Casimir bounds for Mn₄ as a butterfly

Sites 1, 2 are Mn³⁺ (s = 2); sites 3, 4 are Mn²⁺ (s = 5/2). H = Σ J Sᵢ·Sⱼ over 5 bonds (model values, cm⁻¹):
J = 6 on 1–3, 1–4, 2–3, 2–4
J = −4 on 1–2
Bound E₀, the lowest of its 900 energies, by splitting H into solvable pieces.

Bounds are rounded outwards (lower ones down, upper ones up). Gaps come from the printed bounds.

If H is a sum of pieces, E₀ is at least the sum of their lowest eigenvalues. S(A) sums the spins on the sites A, so S(A)² = Σ s(s+1) + 2Σ Sᵢ·Sⱼ. Two such spins of sizes a and b, coupled to c (written a ⊗ b → c), have S(A)·S(B) = [c(c+1) − a(a+1) − b(b+1)]/2. Images are under the 4 symmetries generated by (3 4) and (1 2).

Minimizing each bond, E₀ ≥ −4×2×2 − 4×6×2×(5/2 + 1) = −184. That would need S₁·S(3,4) = −2×7 = −14, below its minimum −12.

A star is a site with some of its neighbours. A linear program shares the couplings among stars:
  6 S₁·S(3,4) ≥ −6×2×(5 + 1) = −72; likewise S₂·S(3,4)
  −4 S₁·S₂ ≥ −4×2×2 = −16
So E₀ ≥ −2×72 − 16 = −160.

Any state's mean energy bounds E₀ from above. A collinear state with 3, 4 down satisfies every bond and gives −4×30 − 16 = −136. In a coupled state Sᵢ acts as gᵢS(A) (projection theorem), with g = 1 at first. Joining A to B adds the energy K times the product S(A)·S(B), where K = Σ J gᵢgⱼ over the bonds between them:
  Align S(1,2) to 4: g = 1/2, inner bonds −4×4 = −16.
  Align S(3,4) to 5: g = 1/2.
  S(1,2) with S(3,4), 4 ⊗ 5 → 1: product (2 − 20 − 30)/2 = −24, K = 4×6×(1/2)×(1/2) = 6, energy −144.
So E₀ ≤ −16 − 144 = −160, with S = 1.

method | certified E₀ | relative gap to −160.00
5 bonds | ≥ −184.00 | 15%
+ 10 stars | ≥ −160.00 | 0
SDP, ⟨O†O⟩ ≥ 0 for O linear in the spins (3 moments, <0.1 s) | ≥ −197.90 | 24%
SDP, O quadratic (12 moments, <0.1 s) | ≥ −160.0001 | <0.001%
collinear | ≤ −136.00 | 15%
coupled | ≤ −160.00 | 0

The bounds meet: E₀ = −160 cm⁻¹ exactly, and the coupled state minimizes every piece of the last split at once.